Temple and Schur bounds for Fe₄ as a sulfide-bridged chain

Sites 1, 3, 4 are Fe²⁺ (s = 2); site 2 is Fe³⁺ (s = 5/2). H = Σ J Sᵢ·Sⱼ over 3 bonds (model values, cm⁻¹):
J = 280 on 2–3
J = 220 on 1–2
J = 120 on 3–4
Bound E(S), the lowest energy of total spin S, and find the ground state's spin.

Bounds are rounded outwards (lower ones down, upper ones up), and the squared elements w and the terms of Schur's sum are rounded up. Errors and differences come from the printed numbers.

With S(…) summing spins, H is H₀ = 220 S(1,3)·S₂ plus V = 60 S₂·S₃ + 120 S₃·S₄. If S(1,3) and S(1,2,3) have spins a and b, H₀ has Kambe's levels ε = −110 a(a+1) + 110 b(b+1) − 962.5. Piece by piece,
  60 S₃·S(2,4) ≥ −60×2×(9/2 + 1) = −660
  60 S₃·S₄ ≥ −60×2×(2 + 1) = −360
Pairs in several pieces get their full J: 2×60 = 120 on 3–4. So V ≥ −660 − 360 = −1020.

By Weyl, a sector's nth level is at least its nth ε − 1020; ρ is this bound for n = 2. Its first Kambe state has ⟨H⟩ = η ≥ E, where each bond of V adds J × projection factors × the dot product of the groups it joins. V's squared elements w to other states follow from 6j symbols, and only nonzero ones are listed. Temple gives E ≥ η − Σw/(ρ − η) if η < ρ. The Schur complement gives E ≥ L if L < ρ and Σ w/(ε − 1020 − L) ≤ η − L.

S = 1/2, 9 multiplets: (a, b) = (4, 3/2) at ε = −2750, (4, 5/2) at −2200, (3, 3/2) at −1870, (3, 5/2) at −1320, …
  η = −2750 + 60×(1/2)×(−25/2) + 120×(−9/2) = −3665, and ρ = −3220.
  To (4, 5/2) at −2200: w = 120²×1/2 = 7200
  To (3, 3/2) at −1870: w = (5×60 − 6×120)²×27/560 = 8505
  To (3, 5/2) at −1320: w = 120²×1/70 < 205.8
  Temple: E ≥ −3665 − 15910.8/445 ≥ −3700.8.
  Schur: L = −3691.1 works, as 7200/471.1 + 8505/801.1 + 205.8/1351.1 ≤ 15.29 + 10.62 + 0.16 = 26.07 ≤ 26.1.

S = 3/2, 15 multiplets: (a, b) = (4, 3/2) at ε = −2750, (3, 1/2) at −2200, (4, 5/2) at −2200, (3, 3/2) at −1870, …
  η = −2750 + 60×(1/2)×(−25/2) + 120×(−3) = −3485, and ρ = −3220.
  To (3, 1/2) at −2200: w = 120²×27/14 < 27771.5
  To (4, 5/2) at −2200: w = 120²×7/4 = 25200
  To (3, 3/2) at −1870: w = (5×60 − 4×120)²×27/560 < 1562.15
  To (3, 5/2) at −1320: w = 120²×1/20 = 720
  Temple: E ≥ −3485 − 55253.65/265 ≥ −3693.6.
  Schur: L = −3620.1 works, as 27771.5/400.1 + 25200/400.1 + 1562.15/730.1 + 720/1280.1 ≤ 69.4114 + 62.9843 + 2.1397 + 0.5625 = 135.0979 ≤ 135.1.

S = 5/2, 18 multiplets: (a, b) = (4, 3/2) at ε = −2750, (3, 1/2) at −2200, (4, 5/2) at −2200, (3, 3/2) at −1870, …
  η = −2750 + 60×(1/2)×(−25/2) + 120×(−1/2) = −3185, and ρ = −3220.
  To (3, 1/2) at −2200: w = 120²×3 = 43200
  To (4, 5/2) at −2200: w = 120²×3 = 43200
  To (3, 3/2) at −1870: w = (15×60 − 2×120)²×3/560 < 2334
  To (3, 5/2) at −1320: w = 120²×3/35 < 1235
  Temple fails, as η ≥ ρ.
  Schur: L = −3499.3 works, as 43200/279.3 + 43200/279.3 + 2334/609.3 + 1235/1159.3 ≤ 154.68 + 154.68 + 3.84 + 1.07 = 314.27 ≤ 314.3.

S = 7/2, 18 multiplets: (a, b) = (4, 3/2) at ε = −2750, (4, 5/2) at −2200, (3, 3/2) at −1870, (4, 7/2) at −1430, …
  η = −2750 + 60×(1/2)×(−25/2) + 120×3 = −2765, and ρ = −3220.
  To (4, 5/2) at −2200: w = 120²×3 = 43200
  To (3, 3/2) at −1870: w = (5×60 + 4×120)²×27/560 < 29334
  To (3, 5/2) at −1320: w = 120²×3/35 < 1235
  Temple fails, as η ≥ ρ.
  Schur: L = −3311 works, as 43200/91 + 29334/421 + 1235/971 ≤ 474.73 + 69.68 + 1.28 = 545.69 ≤ 546.

Diagonalization certifies −3681.0411 ≤ E(1/2) ≤ −3681.0410. Errors from that upper end, relative to η − E ≈ −3665 + 3681.041 = 16.041, with Schur and Ritz keeping the lowest Kambe states exactly:
  Weyl: ≥ −3770 (555%)
  Temple: ≥ −3700.8 (123%)
  1 state: ≥ −3691.1 (63%), ≤ −3665 (100%)
  2 states: ≥ −3684.4 (21%), ≤ −3675.3 (36%)
  3 states: ≥ −3681.24 (1.2%), ≤ −3680.61 (2.7%)
  5 states: ≥ −3681.0434 (0.015%), ≤ −3681.0355 (0.034%)
Second-order perturbation theory, −3665 − 7200/550 − 8505/880 − 205.8/1430 ≈ −3687.9, is too low by 43% of η − E.

For other spins Weyl gives E(9/2) ≥ −3220 from (4, 5/2), E(11/2) ≥ −2450 from (4, 7/2), E(13/2) ≥ −1460 from (4, 9/2), and no less for the rest. So S = 1/2 is lowest, by between −3620.1 + 3681.041 = 60.941 and −3485 + 3681.0411 = 196.0411 cm⁻¹.